A sum of squares for free fermions on a graph of five sites and eight bonds

The c are fermion operators, and n = c†c. There are N particles. Enclose the lowest eigenvalue E₀ of
  (a) H = −4n₂ − 4n₃ + (2c†₁c₂ + 2c†₁c₃ − c†₂c₃ − c†₂c₄ − c†₂c₅ − c†₃c₄ − c†₃c₅ − c†₄c₅ + h.c.); N = 3
  (b) H = −4n₂ − 4n₃ − (c†₁c₂ + c†₁c₃ + c†₂c₃ + c†₂c₄ + c†₂c₅ + c†₃c₄ + c†₃c₅ + 3c†₄c₅ + h.c.); N = 3

Bounds are rounded outwards (lower ones down, upper ones up). Unless stated otherwise, percentages come from the rounded numbers as printed.

(a) The aim is to write the energy as a constant plus squares A†A, whose means cannot be negative. H is unchanged by complex conjugation and the site permutations (2 3) and (4 5). Average the ground state over the group that these generate, and write ≃ between operators that then have equal means. Then H ≃ −8n₂ + 8c†₁c₂ − 2c†₂c₃ − 8c†₂c₄ − 2c†₄c₅. Take
  A₁ = 3c₁ + c₂ + c₃ − 2c₄
    A₁†A₁ = 9n₁ + n₂ + n₃ + 4n₄ + (3c†₁c₂ + 3c†₁c₃ − 6c†₁c₄ + c†₂c₃ − 2c†₂c₄ − 2c†₃c₄ + h.c.) ≃ 9n₁ + 2n₂ + 4n₄ + 12c†₁c₂ − 12c†₁c₄ + 2c†₂c₃ − 8c†₂c₄
  A₂ = 3c†₃ + 2c†₄ + 2c†₅
    A₂†A₂ = 17 − 9n₃ − 4n₄ − 4n₅ − (6c†₃c₄ + 6c†₃c₅ + 4c†₄c₅ + h.c.) ≃ 17 − 9n₂ − 8n₄ − 24c†₂c₄ − 8c†₄c₅
  A₃ = 9c†₁ − 3c†₂ − 21c†₃ − c†₄ − c†₅
    A₃†A₃ = 533 − 81n₁ − 9n₂ − 441n₃ − n₄ − n₅ + (27c†₁c₂ + 189c†₁c₃ + 9c†₁c₄ + 9c†₁c₅ − 63c†₂c₃ − 3c†₂c₄ − 3c†₂c₅ − 21c†₃c₄ − 21c†₃c₅ − c†₄c₅ + h.c.) ≃ 533 − 81n₁ − 450n₂ − 2n₄ + 432c†₁c₂ + 36c†₁c₄ − 126c†₂c₃ − 96c†₂c₄ − 2c†₄c₅
  (Σn − 3) ≃ −3 + n₁ + 2n₂ + 2n₄, whose mean is 0
Let W = 3A₁†A₁ + 15A₂†A₂ + A₃†A₃ + 54(Σn − 3), and compare it with the energy term by term:
operator | coefficient in W | in 60H
c†₁c₂ | 3·12 + 432 = 468 | 480
c†₂c₃ | 3·2 − 126 = −120 | −120
c†₂c₄ | 3·(−8) + 15·(−24) − 96 = −480 | −480
c†₄c₅ | 15·(−8) − 2 = −122 | −120
n₂ | 3·2 + 15·(−9) − 450 + 54·2 = −471 | −480
n₁ | 3·9 − 81 + 54 = 0 | 0
c†₁c₄ | 3·(−12) + 36 = 0 | 0
n₄ | 3·4 + 15·(−8) − 2 + 54·2 = −2 | 0
1 | 15·17 + 533 + 54·(−3) = 626 | 0
So 60H ≃ W − 626 − 9n₂ + 2n₄ + 12c†₁c₂ + 2c†₄c₅. As ⟨W⟩ ≥ 0 and products of n's have means in [0, 1] and the other terms in [−½, ½], E₀ ≥ (−626 − 9 − 6 − 1)/60 = −107/10 = −10.7.

For an upper bound, take the state (unnormalized; a ket lists its sites' occupations, and its own creation operators stand in the order of those sites):
  3|11100⟩ + 2|11010⟩ + 2|11001⟩ − 2|10110⟩ − 2|10101⟩ + 5|01110⟩ + 5|01101⟩ on sites 1, 2, 3, 4 and 5, with ⟨c†₁c₂⟩ = ⟨c†₁c₃⟩ = −4/15, ⟨c†₂c₃⟩ = −8/75, ⟨c†₂c₄⟩ = ⟨c†₂c₅⟩ = ⟨c†₃c₄⟩ = ⟨c†₃c₅⟩ = 2/25, ⟨c†₄c₅⟩ = 11/25, ⟨n₂⟩ = ⟨n₃⟩ = 67/75
This gives 8·(−4/15) − 2·(−8/75) − 8·(2/25) − 2·(11/25) = −86/25 from the hopping and −8·(67/75) = −536/75 from the site terms. So ⟨H⟩ = −794/75 ≤ −10.5866.

Hence −10.7 ≤ E₀ ≤ −10.5866, a gap of 3.3% of the energy that the trial state gains by hopping (3.44). Numerically (uncertified) E₀ ≈ −10.5870, so the lower bound has over 99% of the slack. Of the unrounded lower bound's slack in the ground state, in shares rounded to add up, the squares in turn hold 4%, under 1%, under 1%, and the leftover terms 96%.

(b) Average as before. Then H ≃ −8n₂ − 4c†₁c₂ − 2c†₂c₃ − 8c†₂c₄ − 6c†₄c₅. Take
  A₁ = c₄ − c₅
    A₁†A₁ = n₄ + n₅ − (c†₄c₅ + h.c.) ≃ 2n₄ − 2c†₄c₅
  A₂ = 3c†₁ + 11c†₂ + 2c†₃
    A₂†A₂ = 134 − 9n₁ − 121n₂ − 4n₃ − (33c†₁c₂ + 6c†₁c₃ + 22c†₂c₃ + h.c.) ≃ 134 − 9n₁ − 125n₂ − 78c†₁c₂ − 44c†₂c₃
  A₃ = 5c†₃ + 4c†₄ + 4c†₅
    A₃†A₃ = 57 − 25n₃ − 16n₄ − 16n₅ − (20c†₃c₄ + 20c†₃c₅ + 16c†₄c₅ + h.c.) ≃ 57 − 25n₂ − 32n₄ − 80c†₂c₄ − 32c†₄c₅
  (Σn − 3) ≃ −3 + n₁ + 2n₂ + 2n₄, whose mean is 0
Let W = 23A₁†A₁ + A₂†A₂ + 2A₃†A₃ + 9(Σn − 3):
operator | in W | in 20H
c†₁c₂ | −78 | −80
c†₂c₃ | −44 | −40
c†₂c₄ | 2·(−80) = −160 | −160
c†₄c₅ | 23·(−2) + 2·(−32) = −110 | −120
n₂ | −125 + 2·(−25) + 9·2 = −157 | −160
n₄ | 23·2 + 2·(−32) + 9·2 = 0 | 0
n₁ | −9 + 9 = 0 | 0
1 | 134 + 2·57 + 9·(−3) = 221 | 0
So 20H ≃ W − 221 − 3n₂ − 2c†₁c₂ + 4c†₂c₃ − 10c†₄c₅. Thus E₀ ≥ (−221 − 3 − 1 − 2 − 5)/20 = −58/5 = −11.6.

For an upper bound, take the state:
  |11100⟩ + |11010⟩ + |11001⟩ − |10110⟩ − |10101⟩ − 4|01110⟩ − 4|01101⟩ on sites 1, 2, 3, 4 and 5, with ⟨c†₁c₂⟩ = ⟨c†₁c₃⟩ = 8/37, ⟨c†₂c₃⟩ = −2/37, ⟨c†₂c₄⟩ = ⟨c†₂c₅⟩ = ⟨c†₃c₄⟩ = ⟨c†₃c₅⟩ = 1/37, ⟨c†₄c₅⟩ = 18/37, ⟨n₂⟩ = ⟨n₃⟩ = 35/37
This gives −4·(8/37) − 2·(−2/37) − 8·(1/37) − 6·(18/37) = −144/37 from the hopping and −8·(35/37) = −280/37 from the site terms. So ⟨H⟩ = −424/37 ≤ −11.4594.

Hence −11.6 ≤ E₀ ≤ −11.4594, a gap of 3.6% of the energy that the trial state gains by hopping (3.892). Numerically E₀ ≈ −11.4641, so the lower bound has 97% of the slack. The squares hold 0%, under 1%, 1%, and the leftover terms 99%.